Spin conditions in density-matrix bounds: PbH at 3.7 Å, (5e, 5o)

The bond is stretched from 1.86 to 3.7 Å. H is the Coulomb Hamiltonian of 5 electrons in the 5 natural orbitals of a ²B₂ CASSCF/def2-SVP (core potential on Pb) solution, with 9 inner orbitals (4 a₁, 1 a₂, 2 b₁, 2 b₂) kept full. This finite model is defined by its integrals in double precision, and its lower bounds say nothing about the continuum.

Orbitals (C2v labels; main atomic weights):
1 (a₁): Pb 6sσ
2 (a₁): σ; H 1s 52%, Pb 6p 48%
3 (b₂): Pb 6pπ
4 (a₁): σ*; Pb 6p 52%, H 1s 48%
5 (b₁): Pb 6pπ

The determinant Φ with occupations |22100⟩ and unpaired spins up lies at −192.2285 hartree. E is H's lowest doublet eigenvalue, in millihartree (mEh) from there, and −E will be called the correlation energy. How much does each way of imposing the spin tighten the lower bound, and can the bounds order the doublet and the quartet of this H?

Energy bounds are rounded outwards (lower ones down, upper ones up). The gaps and percentages that follow come from the printed numbers, and are rounded up where marked ≤.

⟨H⟩ is linear in the one- and two-electron density matrices (the moments), so its minimum under conditions that every state obeys is a lower bound, here certified in interval arithmetic. The minimizing moments are called the optimum. With annihilators a, occupations n = a†a and their total N, ⟨B†B⟩ ≥ 0 for any linear combination B of monomials aa (D), a†a† (Q) or a†a (G). For aaa (T1) or a†aa (T2), the three-electron terms cancel in ⟨B†B + BB†⟩ ≥ 0. T2′ is ⟨B†B + CC†⟩ ≥ 0, where C is of type a†aa and B adds single annihilators to it.

Full CI (18 ²B₂ functions) gives a state Ψ with the leading weights |22100⟩ 0.5920, |20120⟩ 0.2497, |21110⟩ 0.1467, |02102⟩ 0.0068, |00122⟩ 0.0029, |01112⟩ 0.0017 and occupations 1.977, 1.346, 1.000, 0.654, 0.023. With such a weight, Φ may lie well above the Hartree–Fock determinant, which would make relative gaps look smaller. Ψ proves E ≤ −114.667 and is numerically exact, so a lower bound's gap to that is its own slack. The lowest quartet (⁴B₂, led by |21110⟩ 0.988, |01112⟩ 0.011) is at most −106.114 and the lowest sextet (⁶A₂, led by |11111⟩ 1.00) is at most 160.1.

With only ⟨X(N − 5)⟩ = 0, for X = 1 or a†a, every spin is admitted. ⟨X(S_z − 1/2)⟩ = 0 admits every S ≥ 1/2. ⟨S²⟩ = 3/4 can also be put on spin-averaged moments. One can also fix ⟨S²⟩ together with any S_z of the doublet. In the top component, S_z = 1/2, which is Ψ's and has 3 ↑ and 2 ↓ electrons, ⟨S₋S₊⟩ = 3/4 − 1/2×3/2 = 0, so ⟨XS₊⟩ = 0 as well.

Lower bounds on E, with gaps over the correlation energy:
imposed | moments | DQG | DQG+T1 | DQG+T1+T2′ | seconds | ⟨S²⟩ at DQG
no spin | 76 | −118.46 (3.3%) | −114.770 (0.090%) | −114.674 (0.0061%) | 0.08/0.1/0.3 | 0.69
S², averaged | 76 | −118.45 (3.3%) | −114.770 (0.090%) | −114.674 (0.0061%) | 0.07/0.1/0.2 | 0.75
S_z = 1/2 alone | 165 | −116.055 (1.2%) | −114.695 (0.024%) | −114.668 (≤ 0.00088%) | 0.2/0.2/0.8 | 0.84
S², S_z = 1/2, S₊ | 165 | −115.776 (0.97%) | −114.692 (0.022%) | −114.668 (≤ 0.00088%) | 0.2/0.2/0.8 | 0.75

The top component closes 71% of the averaged DQG gap.

With S_z = 1/2 alone, the DQG optimum breaks ⟨XS₊⟩ = 0 for X = a†₃↓a₃↑.
term of XS₊ | Ψ | that optimum
a†₁↑a†₃↓a₃↑a₁↓ | 0.000 | 0.005
a†₂↑a†₃↓a₃↑a₂↓ | −0.050 | −0.036
n₃↓ − n₃↑n₃↓ | 0.099 | 0.131
a†₃↓a†₄↑a₄↓a₃↑ | −0.049 | −0.036
a†₃↓a†₅↑a₅↓a₃↑ | 0.000 | 0.005
sum | 0.000 | 0.069

Even in the top component, the DQG optimum violates T1, for example on orbitals 1 [Pb 6sσ], 2 [σ], 4 [σ*] and 5 [Pb 6pπ]. Take B₁ = a₅↓a₂↓a₁↑ and B₂ = a₅↓a₄↑a₁↓ (braces are anticommutators).
rounded mean of | Ψ | DQG
{B₁†, B₁} = n₁↑n₂↓n₅↓ + (1−n₁↑)(1−n₂↓)(1−n₅↓) = 1 − n₁↑ − n₂↓ − n₅↓ + n₁↑n₂↓ + n₁↑n₅↓ + n₂↓n₅↓ | 0.000 | 0.005
{B₂†, B₂} = n₁↓n₄↑n₅↓ + (1−n₁↓)(1−n₄↑)(1−n₅↓) | 0.000 | 0.000
{B₁†, B₂} = [n₅↓ + (1−n₅↓)]a†₁↑a†₂↓a₄↑a₁↓ = a†₁↑a†₂↓a₄↑a₁↓ | 0.000 | 0.009
In the last column B₂ has a mean square of about zero, which by Cauchy–Schwarz leaves no room for such a cross term. For B = B₁ − B₂, ⟨B†B + BB†⟩ = 0.005 + 0.000 − 2×0.009 = −0.013, against 0.000 in Ψ. Alone, this 2×2 block gives E ≥ −115.302, closing 43% of the gap.

There too, the DQG optimum violates T2, for example on orbitals 1 [Pb 6sσ], 2 [σ], 4 [σ*] and 5 [Pb 6pπ]. Take B₁ = a†₂↓a₅↑a₁↓ and B₂ = a†₄↑a₅↑a₁↑.
rounded mean of | Ψ | DQG
{B₁†, B₁} = n₁↓(1−n₂↓)n₅↑ + (1−n₁↓)n₂↓(1−n₅↑) = n₂↓ − n₁↓n₂↓ + n₁↓n₅↑ − n₂↓n₅↑ | 0.000 | 0.005
{B₂†, B₂} = n₁↑(1−n₄↑)n₅↑ + (1−n₁↑)n₄↑(1−n₅↑) | 0.000 | 0.001
{B₁†, B₂} = −[n₅↑ + (1−n₅↑)]a†₁↓a†₄↑a₂↓a₁↑ = −a†₁↓a†₄↑a₂↓a₁↑ | 0.000 | −0.009
In the last column the cross term's size exceeds the Cauchy–Schwarz limit √(0.005×0.001) = 0.002. For B = B₁ + B₂, ⟨B†B + BB†⟩ = 0.005 + 0.001 − 2×0.009 = −0.012, against 0.000 in Ψ. Alone, this 2×2 block gives E ≥ −115.444, closing 30% of the gap.

With averaged moments, the DQG optimum violates T1, for example on orbitals 2 [σ], 3 [Pb 6pπ] and 4 [σ*]. Take B₁ = a₃↑a₂↓a₂↑ and B₂ = a₄↑a₃↓a₂↑.
rounded mean of | averaged Ψ | DQG
{B₁†, B₁} = n₂↑n₂↓n₃↑ + (1−n₂↑)(1−n₂↓)(1−n₃↑) = 1 − n₂↑ − n₂↓ − n₃↑ + n₂↑n₂↓ + n₂↑n₃↑ + n₂↓n₃↑ | 0.426 | 0.481
{B₂†, B₂} = n₂↑n₃↓n₄↑ + (1−n₂↑)(1−n₃↓)(1−n₄↑) | 0.099 | 0.027
{B₁†, B₂} = [n₂↑ + (1−n₂↑)]a†₂↓a†₃↑a₄↑a₃↓ = a†₂↓a†₃↑a₄↑a₃↓ | −0.201 | −0.171
In the last column the cross term's size exceeds the Cauchy–Schwarz limit √(0.481×0.027) = 0.114. For B = B₁ + 2B₂, ⟨B†B + BB†⟩ = 0.481 + 4×0.027 − 4×0.171 = −0.095, against 0.018 in the averaged Ψ.

The quartet is bounded with averaged moments and ⟨S²⟩ = 15/4. With the top component's bounds and the two trial energies, that encloses its height above the doublet.
conditions | quartet ≥ | at least | at most
DQG | −108.37 | −108.37 − (−114.667) = 6.297 | −106.114 − (−115.776) = 9.662
DQG+T1 | −106.115 | −106.115 − (−114.667) = 8.552 | −106.114 − (−114.692) = 8.578
DQG+T1+T2′ | −106.115 | −106.115 − (−114.667) = 8.552 | −106.114 − (−114.668) = 8.554
DQG proves that the doublet is the lower of the two in these orbitals, and the last rung pins the splitting to a width of 0.002, or 0.023% of the trial energies' difference.